One electron on the bare nuclei of C₄H₃NO₃ (SMILES O=COc1ncco1)

The 11 nuclei of C₄H₃NO₃ are fixed by this idealized Z-matrix, in bohr and degrees:
O1
C2 O1 2.3
O3 C2 2.55 O1 130
C4 O3 2.5 C2 113 O1 5
N5 C4 2.5 O3 126 C2 −135
C6 N5 2.6 C4 103 O3 −175
C7 C6 2.6 N5 110 C4 0
O8 C7 2.6 C6 108 N5 0
H9 C2 2.1 O1 122 O3 180
H10 C6 2.05 N5 122 C4 180
H11 C7 2.05 C6 135 N5 180
One nonrelativistic electron in ℝ³ has H = −½Δ − Σ Zᵢ/rᵢ in atomic units. We enclose the deepest levels of this ion, C₄H₃NO₃⁵⁷⁺.

Bounds are rounded outwards (lower ones down, upper ones up). Percentages come from the printed numbers.

Near a nucleus Z, the other 10 attract by Φ + U₁ + U₂ + …, where the multipole Uₗ has the angular mean square (Mₗrˡ)²/(2l+1), so M₁ is the field. Its 1s level should be near e = −Z²/2 − Φ. Distances are shown rounded, but all sums use them unrounded.
O1: Φ = 6/2.3 + 8/4.40 + 6/5.04 + 7/7.14 + 6/8.23 + 6/7.27 + 8/5.07 + 1/3.85 + 1/10.1 + 1/8.41 ≈ 10.211, so e ≈ −42.211. The fields, 1.1 from C2, 0.41 from O3, 0.31 from O8, 0.24 from C4 and 6 more, combine to M₁ = 2.09; M₂ = 0.556 and M₃ = 0.219.
C2: Φ = 8/2.3 + 8/2.55 + 6/4.21 + 7/6.40 + 6/8.04 + 6/7.48 + 8/5.09 + 1/2.1 + 1/10.0 + 1/8.97 ≈ 12.939, so e ≈ −30.939. The fields, 1.5 from O1, 1.2 from O3, 0.34 from C4, 0.31 from O8 and 6 more, combine to M₁ = 1.86; M₂ = 0.834 and M₃ = 0.415.
O3: Φ = 8/4.40 + 6/2.55 + 6/2.5 + 7/4.46 + 6/6.44 + 6/6.42 + 8/4.35 + 1/3.77 + 1/8.33 + 1/8.21 ≈ 12.358, so e ≈ −44.358. The fields, 0.96 from C4, 0.92 from C2, 0.42 from O8, 0.41 from O1 and 6 more, combine to M₁ = 2.03; M₂ = 0.583 and M₃ = 0.276.
C4: Φ = 8/5.04 + 6/4.21 + 8/2.5 + 7/2.5 + 6/3.99 + 6/4.05 + 8/2.57 + 1/5.99 + 1/5.96 + 1/5.97 ≈ 15.614, so e ≈ −33.614. The fields, 1.3 from O3, 1.2 from O8, 1.1 from N5, 0.38 from C6 and 6 more, combine to M₁ = 0.619; M₂ = 0.879 and M₃ = 0.425.
N5: Φ = 8/7.14 + 6/6.40 + 8/4.46 + 6/2.5 + 6/2.6 + 6/4.26 + 8/4.29 + 1/8.08 + 1/4.08 + 1/6.29 ≈ 12.362, so e ≈ −36.862. The fields, 0.96 from C4, 0.89 from C6, 0.43 from O8, 0.40 from O3 and 6 more, combine to M₁ = 2.24; M₂ = 0.545 and M₃ = 0.242.
C6: Φ = 8/8.23 + 6/8.04 + 8/6.44 + 6/3.99 + 7/2.6 + 6/2.6 + 8/4.21 + 1/9.94 + 1/2.05 + 1/4.30 ≈ 12.186, so e ≈ −30.186. The fields, 1.0 from N5, 0.89 from C7, 0.45 from O8, 0.38 from C4 and 6 more, combine to M₁ = 2.06; M₂ = 0.564 and M₃ = 0.258.
C7: Φ = 8/7.27 + 6/7.48 + 8/6.42 + 6/4.05 + 7/4.26 + 6/2.6 + 8/2.6 + 1/9.46 + 1/4.19 + 1/2.05 ≈ 12.490, so e ≈ −30.490. The fields, 1.2 from O8, 0.89 from C6, 0.39 from N5, 0.37 from C4 and 6 more, combine to M₁ = 2.12; M₂ = 0.588 and M₃ = 0.277.
O8: Φ = 8/5.07 + 6/5.09 + 8/4.35 + 6/2.57 + 7/4.29 + 6/4.21 + 6/2.6 + 1/7.004 + 1/6.20 + 1/3.98 ≈ 12.854, so e ≈ −44.854. The fields, 0.91 from C4, 0.89 from C7, 0.42 from O3, 0.38 from N5 and 6 more, combine to M₁ = 1.92; M₂ = 0.532 and M₃ = 0.218.

Cutting space into disjoint balls and their exterior, with Neumann conditions, lowers every level. For a nucleus alone in a ball of radius d, the slopes of hydrogen's regular s and p solutions at Zd give floors, in units of Z²: O (d = 0.7) has its first two levels above −0.503×64 and −0.181×64; N (d = 0.8) has its first two levels above −0.503×49 and −0.181×49; C (d = 0.8) has its first two levels above −0.509×36 and −0.193×36; H (d = 0.6) has no level under −2.557. In C4's ball the others attract by at most Σ Z/(distance − 0.8) ≈ 8/4.24 + 6/3.41 + 8/1.7 + 7/1.7 + 6/3.19 + 6/3.25 + 8/1.77 + 1/5.19 + 1/5.16 + 1/5.17, which rounds up to 21.3. The exterior's potential is harmonic, so it is lowest on some ball's surface. For each ball, here are that attraction, the floors under its first two levels, and the floor under the potential on its surface.
ball | others | first | second | surface
O1 | 12.5 | −44.7 | −24.1 | −24.0
C2 | 17.6 | −36.0 | −24.6 | −25.1
O3 | 15.5 | −47.7 | −27.1 | −27.0
C4 | 21.3 | −39.7 | −28.3 | −28.8
N5 | 16.1 | −40.8 | −25.0 | −24.9
C6 | 16.0 | −34.4 | −23.0 | −23.5
C7 | 16.5 | −34.9 | −23.5 | −24.0
O8 | 16.1 | −48.3 | −27.7 | −27.6
H9 (the worst H) | 13.8 | −16.4 | – | −15.5
So at most 8 levels lie under ρ = −28.8, set by C4's surface, and the ground energy is at least −48.3, against −1682 for the united atom.

With that count, Temple's lower bound lies about σ²/(−28.8 − e) under the energy of a trial function with variance σ². A plain 1s has σ² ≈ M₁²/Z² + 9M₂²/2Z⁴ + 45M₃²/Z⁶. The factor 1 + Σ Uₗ(1/(lZ²) + r/((l+1)Z)), over l ≤ L, cancels those multipoles and gains about 9M₁²/4Z⁴ + 15M₂²/2Z⁶ + 525M₃²/8Z⁸.
O1: σ² ≈ 2.09²/64 + 0.556²/910 + 0.219²/5825 ≈ 0.069, and with every remainder bounded it is at most 0.069, costing 0.069/13.4 = 0.0051. Polarizing gains 0.0024 + 8.8×10⁻⁶ + 1.9×10⁻⁷, and leaves σ² ≤ 0.00053, 5.8×10⁻⁵, 4.6×10⁻⁵ for L = 1, 2, 3.
C2: σ² ≈ 1.86²/36 + 0.834²/288 + 0.415²/1037 ≈ 0.099, and with every remainder bounded it is at most 0.100, costing 0.100/2.14 = 0.047. Polarizing gains 0.0060 + 0.00011 + 6.7×10⁻⁶, and leaves σ² ≤ 0.0031, 0.00062, 0.00037 for L = 1, 2, 3.
O3: σ² ≈ 2.03²/64 + 0.583²/910 + 0.276²/5825 ≈ 0.065, and with every remainder bounded it is at most 0.065, costing 0.065/15.6 = 0.0042. Polarizing gains 0.0023 + 9.7×10⁻⁶ + 3.0×10⁻⁷, and leaves σ² ≤ 0.00046, 5.6×10⁻⁵, 3.9×10⁻⁵ for L = 1, 2, 3.
C4: σ² ≈ 0.619²/36 + 0.879²/288 + 0.425²/1037 ≈ 0.014, and with every remainder bounded it is at most 0.014, costing 0.014/4.81 = 0.0029. Polarizing gains 0.00067 + 0.00012 + 7.1×10⁻⁶, and leaves σ² ≤ 0.0031, 0.00023, 3.2×10⁻⁵ for L = 1, 2, 3.
N5: σ² ≈ 2.24²/49 + 0.545²/534 + 0.242²/2614 ≈ 0.10, and with every remainder bounded it is at most 0.11, costing 0.11/8.06 = 0.014. Polarizing gains 0.0047 + 1.9×10⁻⁵ + 6.7×10⁻⁷, and leaves σ² ≤ 0.00093, 0.00021, 0.00017 for L = 1, 2, 3.
C6: σ² ≈ 2.06²/36 + 0.564²/288 + 0.258²/1037 ≈ 0.12, and with every remainder bounded it is at most 0.12, costing 0.12/1.39 = 0.086. Polarizing gains 0.0074 + 5.1×10⁻⁵ + 2.6×10⁻⁶, and leaves σ² ≤ 0.0022, 0.00054, 0.00046 for L = 1, 2, 3.
C7: σ² ≈ 2.12²/36 + 0.588²/288 + 0.277²/1037 ≈ 0.13, and with every remainder bounded it is at most 0.13, costing 0.13/1.69 = 0.077. Polarizing gains 0.0078 + 5.6×10⁻⁵ + 3.0×10⁻⁶, and leaves σ² ≤ 0.0024, 0.00062, 0.00052 for L = 1, 2, 3.
O8: σ² ≈ 1.92²/64 + 0.532²/910 + 0.218²/5825 ≈ 0.058, and with every remainder bounded it is at most 0.058, costing 0.058/16.1 = 0.0036. Polarizing gains 0.0020 + 8.1×10⁻⁶ + 1.9×10⁻⁷, and leaves σ² ≤ 0.00039, 4.2×10⁻⁵, 3.1×10⁻⁵ for L = 1, 2, 3.

Lehmann's method treats the 8 functions together: if (H−λ)(H−ρ) is negative on the span of m of them, m levels lie between λ and ρ. Terms between sites are bounded by Cauchy–Schwarz. This and Ritz's upper bounds take 1.2 s of interval arithmetic. The table has each level's enclosure without polarization, its widths before rounding as L grows, and the best enclosure.
level | near | L=0 | widths at L=1, 2, 3 | best | width/Φ
1 | O8 | [−44.8573, −44.8536] | 2×10⁻⁵, 2×10⁻⁶, 2×10⁻⁶ | [−44.855670, −44.855667] | 2×10⁻⁵%
2 | O3 | [−44.3619, −44.3576] | 3×10⁻⁵, 3×10⁻⁶, 2×10⁻⁶ | [−44.359977, −44.359974] | 2×10⁻⁵%
3 | O1 | [−42.2158, −42.2106] | 4×10⁻⁵, 4×10⁻⁶, 3×10⁻⁶ | [−42.213057, −42.213053] | 4×10⁻⁵%
4 | N5 | [−36.875, −36.861] | 0.0001, 2×10⁻⁵, 2×10⁻⁵ | [−36.86634, −36.86631] | 0.0002%
5 | C4 | [−33.6168, −33.6138] | 0.0006, 5×10⁻⁵, 8×10⁻⁶ | [−33.614671, −33.614662] | 6×10⁻⁵%
6 | C2 | [−30.986, −30.939] | 0.001, 0.0003, 0.0002 | [−30.9456, −30.9454] | 0.002%
7 | C7 | [−30.565, −30.489] | 0.001, 0.0003, 0.0003 | [−30.4980, −30.4976] | 0.003%
8 | C6 | [−30.273, −30.185] | 0.002, 0.0004, 0.0003 | [−30.1936, −30.1932] | 0.003%

The O levels spread over at least 2.64, from O8 up to O1. The C levels spread over at least 3.42, from C4 up to C6. To more digits C7's e is in [−30.4897569, −30.4897568], so level 7 lies between 0.00784 and 0.00825 below it. The balls' −48.3 was 7.7% too low.